Necessary and sufficient conditions for the finite-range well 2/r − 1 to bind

In the continuum in three dimensions, H = −∇² − g v(r) (ħ = 1, mass ½), with v(r) = 2/r − 1 for r < 1 and v = 0 beyond. For angular momenta ℓ = 0, 1, 3, 4, 5, 7 and 10, bound the coupling at which the first bound state appears.

Bounds and their coefficients are rounded outwards (lower bounds down, sufficient couplings up). The table of lower bounds and the errors come from the printed numbers.

With t = ln r and λ = ℓ + ½, a sector binds exactly when some w(t), which stands for √r times the radial function, has ∫(w′² + λ²w²) dt < g∫q w² dt, where q = r²v. Hölder's inequality and the sharp Sobolev inequality on the line then require g^p I(p) ≥ C(2λ)^(2p−1), with I(p) = ∫q^p dt and C = p^p Γ(p)²/((p − 1)^(p−1) Γ(2p)) (Glaser–Martin–Grosse–Thirring). p = 1 is Bargmann's condition.

I(1) = ∫₀¹ [2 − r] dr = 2 − 1/2 = 3/2 = 1.5, so g ≥ 4λ/3
I(5/4) ≈ 1.27402, so g ≥ 2.1243λ^(6/5)
I(3/2) ≈ 1.11873, so g ≥ 2.3697λ^(4/3)
I(2) = ∫₀¹ [4r − 4r² + r³] dr = 2 − 4/3 + 1/4 = 11/12 ≈ 0.916667, so g ≥ 2.4120λ^(3/2)
I(3) = ∫₀¹ [8r² − 12r³ + 6r⁴ − r⁵] dr = 8/3 − 3 + 6/5 − 1/6 = 7/10 = 0.7, so g ≥ 2.1747λ^(5/3)
I(4) = ∫₀¹ [16r³ − 32r⁴ + 24r⁵ − 8r⁶ + r⁷] dr = 4 − 32/5 + 4 − 8/7 + 1/8 = 163/280 ≈ 0.582143, so g ≥ 1.9644λ^(7/4)
I(6) = ∫₀¹ [64r⁵ − 192r⁶ + 240r⁷ − 160r⁸ + 60r⁹ − 12r¹⁰ + r¹¹] dr = 32/3 − 192/7 + 30 − 160/9 + 6 − 12/11 + 1/12 = 1255/2772 ≈ 0.452742, so g ≥ 1.7026λ^(11/6)
p → ∞ is Hardy's bound. q peaks at r = 1, and q ≤ 1 gives g ≥ λ².

The resulting lower bounds on g are:
ℓ | p = 1 | 5/4 | 3/2 | 2 | 3 | 4 | 6 | ∞
0 | 0.666 | 0.924 | 0.940 | 0.852 | 0.684 | 0.584 | 0.477 | 0.250
1 | 2.00 | 3.45 | 4.06 | 4.43 | 4.27 | 3.99 | 3.58 | 2.25
3 | 4.66 | 9.55 | 12.5 | 15.7 | 17.5 | 17.5 | 16.9 | 12.2
4 | 6.00 | 12.9 | 17.6 | 23.0 | 26.6 | 27.3 | 26.8 | 20.2
5 | 7.33 | 16.4 | 23.0 | 31.1 | 37.2 | 38.8 | 38.7 | 30.2
7 | 10.0 | 23.8 | 34.7 | 49.5 | 62.4 | 66.7 | 68.4 | 56.2
10 | 14.0 | 35.6 | 54.4 | 82.0 | 109 | 120 | 126.8 | 110

As v never rises, the s wave also needs √g ∫√v dr ≥ π/2 (Calogero–Cohn), and ∫√v dr ≈ 2.57080 gives g ≥ 0.37.

Any trial w gives a sufficient coupling, the left side's integral over the right's. Calogero's has a kink at r = R, and the Sobolev optimizers are smooth.
ℓ = 0: √min(r/R, R/r) with R = 0.52 gives 1/0.86035, or 1.17. √sech(ln(r/0.44)) gives (3π/8)/1.16838, or 1.0084.
ℓ = 1: min(r/R, R/r)^(3/2) with R = 0.63 gives 3/0.46872, or 6.41. sech(3 ln(r/0.54)/2) gives 4/0.826402, or 4.841.
ℓ = 3: min(r/R, R/r)^(7/2) with R = 0.71 gives 7/0.24521, or 28.6. sech²(7 ln(r/0.63)/4) gives (56/5)/0.586420, or 19.10.
ℓ = 4: min(r/R, R/r)^(9/2) with R = 0.75 gives 9/0.19796, or 45.5. sech³(3 ln(r/0.64)/2) gives (576/35)/0.560500, or 29.37.
ℓ = 5: min(r/R, R/r)^(11/2) with R = 0.78 gives 11/0.16582, or 66.4. sech³(11 ln(r/0.67)/6) gives (704/35)/0.481647, or 41.77.
ℓ = 7: min(r/R, R/r)^(15/2) with R = 0.81 gives 15/0.12511, or 119.9. sech⁵(3 ln(r/0.68)/2) gives (2560/77)/0.456989, or 72.8.
ℓ = 10: min(r/R, R/r)^(21/2) with R = 0.81 gives 21/0.091012, or 231. sech⁵(21 ln(r/0.73)/10) gives (512/11)/0.345988, or 134.6.

A validated node count gives the true thresholds, and relative errors are measured from the middle of its interval. The table has them for the better upper bound and for the best finite p above. Its last columns share out the latter's loss, unless that is negligible, between the two inequalities, in the true state (uncertified).
ℓ | between | upper bound's error | p | its error | Hölder's share | Sobolev's
0 | 0.99999 and 1.00001 | 0.84% | 3/2 | 6.0% | 89% | 11%
1 | 4.7725 and 4.7726 | 1.4% | 2 | 7.2% | 85% | 15%
3 | 18.805 and 18.806 | 1.6% | 4 | 6.9% | 83% | 17%
4 | 28.958 and 28.959 | 1.4% | 4 | 5.7% | 83% | 17%
5 | 41.171 and 41.172 | 1.5% | 4 | 5.8% | 81% | 19%
7 | 71.73 and 71.74 | 1.5% | 6 | 4.6% | 81% | 19%
10 | 132.82 and 132.83 | 1.3% | 6 | 4.5% | 79% | 21%